Lower bounds from spin-reflection positivity for a 12-site piece of the triangular lattice in the attractive Hubbard model

The sites, with one orbital each, lie on a triangular grid:

   1   2       3
 4   5   6   7   8   9
      10  11  12

The 20 nearest-neighbour bonds are 1–2, 4–5–6–7–8–9, 10–11–12, 1–4, 1–5, 2–5, 2–6, 3–7, 3–8, 5–10, 6–10, 6–11, 7–11, 7–12 and 8–12. The Hamiltonian is H = −t Σ hᵢⱼ + U Σ nᵢ↑nᵢ↓, where hᵢⱼ = Σσ (c†ᵢσ cⱼσ + h.c.) hops along a bond. Here t = 1 and U = −8, so energies are in units of t.

E(N) is the lowest energy of this finite lattice model with N electrons. We certify E(6) and its even neighbours.

Bounds are rounded outwards (lower ones down, upper ones up), unless marked ≈. Differences and percentages come from the printed numbers, and errors marked < are rounded up.

Every multiplet of 6 electrons has a state with three of each spin. Its amplitudes form a 220×220 matrix W, indexed by the up and down occupations a and b. H acts as L(W) = TW + WT + D∘W, where T is the one-body operator for three spinless fermions, ∘ multiplies entries and D(a, b) = −8a·b. So D is minus a Gram matrix.

Replacing a Hermitian W by |W| can't raise that term and changes no other, so some lowest state has W₀ ⪰ 0 (Lieb). If W ≻ 0 and L(W) ⪰ eW, then E(6) tr(W₀W) = tr(W₀L(W)) ≥ e tr(W₀W). This matrix form of Barta's bound needs only 220×220 factorizations for 48,400 amplitudes. The one-electron levels are −3.797, −2.825, −1.534, −0.421, −0.285, −0.074, 0.701, 0.907, 1.493, 1.700, 2.046 and 2.089. W = 1 has L(W) = 2T − 24, so the lowest three give e ≈ 2×(−8.156) − 24 = −40.312. The best determinant found gives −27.77803 and a converged Lanczos vector −29.36017. Errors below are measured from the latter, as shares of the correlation energy between the two, 1.58214.

The matrix exp(−βT) is a number-projected BCS state, and multiplying its entries by exp(−gD), a Gutzwiller factor, keeps it positive. With tr W² = 1 and δ = 10⁻⁷ added to the diagonal, the largest e and the Rayleigh quotient bracket E(6) (a dash is below −100):

β | g = 0 | g = 0.05 | g = 0.1 | g = 0.2 | g = 0.3
0.1 | [−35.0, −26.7] | [−36.5, −26.0] | [−37.6, −25.4] | [−39.0, −24.6] | [−40, −24.3]
0.2 | [−31.5, −28.2] | [−33.5, −27.4] | [−35.2, −26.6] | [−37.7, −25.3] | [−39.1, −24.6]
0.3 | [−41, −28.54] | [−31.3, −28.39] | [−33.3, −27.5] | [−36.5, −25.9] | [−38.4, −24.9]
0.5 | [−99, −27.4] | [−36.3, −28.79] | [−30.8, −28.72] | [−34.6, −26.9] | [−37.3, −25.4]
1 | [–, −24.6] | [−56, −27.5] | [−34.6, −28.98] | [−32.8, −28.1] | [−35.9, −26.2]
2 | [–, −23.2] | [−66, −26.4] | [−45, −28.36] | [−37.6, −28.3] | [−37.4, −26.5]

The best lower bound here, at β = 0.5 and g = 0.1, errs by 91%, and the best upper bound, at β = 1 and g = 0.1, by 24%. Lanczos vectors grown from W = 1 needn't be positive, so δ is tuned for their lower bounds.

steps | least eigenvalue of W | δ | E(6) ≥ | error | E(6) ≤ | error
4 | 6×10⁻⁵ | 0.03 | −31.41 | 130% | −28.681 | 43%
8 | −0.01 | 0.1 | −32.90 | 224% | −29.242 | 7.5%
12 | −0.004 | 0.03 | −33.44 | 258% | −29.342 | 1.1%
16 | −6×10⁻⁴ | 0.003 | −31.03 | 106% | −29.3587 | 0.093%
24 | 3×10⁻⁵ | 3×10⁻⁴ | −29.80 | 28% | −29.36013 | 0.0025%
32 | 5×10⁻⁵ | 3×10⁻⁵ | −29.52 | 10% | −29.36017 | <0.0007%

After 106 Lanczos steps, W's eigenvalues begin 0.602, 0.319, 0.257, 0.235 and 0.210. With δ = 10⁻⁹ it proves −29.36018 ≤ E(6) ≤ −29.36017, in 0.2 s. Other sectors go the same way.

N | size of W | free electrons | E(N) ≥ | E(N) ≤ | E(N) − E(N − 2)
2 | 12 | −7.594 | −10.5628 | −10.5627 | –
4 | 66 | −13.244 | −20.4550 | −20.4549 | [−9.8923, −9.8921]
6 | 220 | −16.312 | −29.3602 | −29.3601 | [−8.9053, −8.9051]
8 | 495 | −17.154 | −37.6237 | −37.6236 | [−8.2636, −8.2634]
10 | 792 | −17.724 | −45.7168 | −45.7167 | [−8.0932, −8.0930]

So at N = 6 the next pair costs 0.6415 to 0.6419 more than the last, against 2.226 for free electrons.